The saturation field of the spin-(1, ½) XXZ chain

Each cell n ∈ ℤ has spins aₙ and bₙ of lengths 1 and ½ (ħ = 1), and

H = H₀ − h Sᶻ_total, with H₀ = Σₙ [aˣₙbˣₙ + aʸₙbʸₙ + bˣₙaˣₙ₊₁ + bʸₙaʸₙ₊₁ + 0.25 (aᶻₙbᶻₙ + bᶻₙaᶻₙ₊₁)].

Bracket h_sat, the least h at which the polarized state is a ground state.

Upper bounds are rounded up.

The polarized state has ⟨H₀⟩ = 0.25 per cell. A magnon (one spin lowered by a step) of momentum k costs an eigenvalue of h + T, where the Hermitian matrix T has

T_aa = −0.25, T_bb = −0.5, T_ab = 0.5√2 (1 + e^(−ik)).

With u = cos k, det(h + T) = h² − 0.75h − u − 0.875. This is h² − 0.75h − 1.875 at k = 0 and (h − 0.5)(h − 0.25) at k = π. Over all k, the largest root in h occurs at k = 0. Below it a magnon lowers the energy, so h_sat ≥ h₁ = (3 + √129)/8 ≈ 1.794727.

For each spin let ν = s − Sᶻ and β = S⁺/√(2s). Then, summing the quadratic form over sites, H = const + β†(h + T)β + V, with

V = Σₙ [0.25 [ν(aₙ)ν(bₙ) + ν(bₙ)ν(aₙ₊₁)] + (h − 0.25) ν(aₙ)(ν(aₙ) − 1)/2].

Every part is nonnegative at h₁, so h_sat = h₁ exactly.

For comparison, H is the sum of the translates of

K = aˣ₂bˣ₂ + aʸ₂bʸ₂ + bˣ₁aˣ₂ + bʸ₁aʸ₂ + (1/4) (aᶻ₂bᶻ₂ + bᶻ₁aᶻ₂) − h[aᶻ₂ + (1/2) (bᶻ₁ + bᶻ₂)],

whose polarized state lies below all its states with 1, 2, 3 and 4 magnons beyond h ≈ 1.79473, 1.307, 0.560 and 0.000, so h_sat ≤ 1.79473.

With coupling g on aᶻₙbᶻₙ + bᶻₙaᶻₙ₊₁, the cluster a₁…a₃ confirms each h₁ as h_sat to 0.00001:

g | h₁ | reached at
−0.25 | (−3 + √129)/8 ≈ 1.0447 | k = 0
0.125 | (3 + 3√57)/16 ≈ 1.6031 | k = 0
0.375 | (9 + √521)/16 ≈ 1.9891 | k = 0
0.5 | (3 + √33)/4 ≈ 2.1861 | k = 0
0.75 | (9 + √137)/8 ≈ 2.5881 | k = 0
1 | 3 | k = 0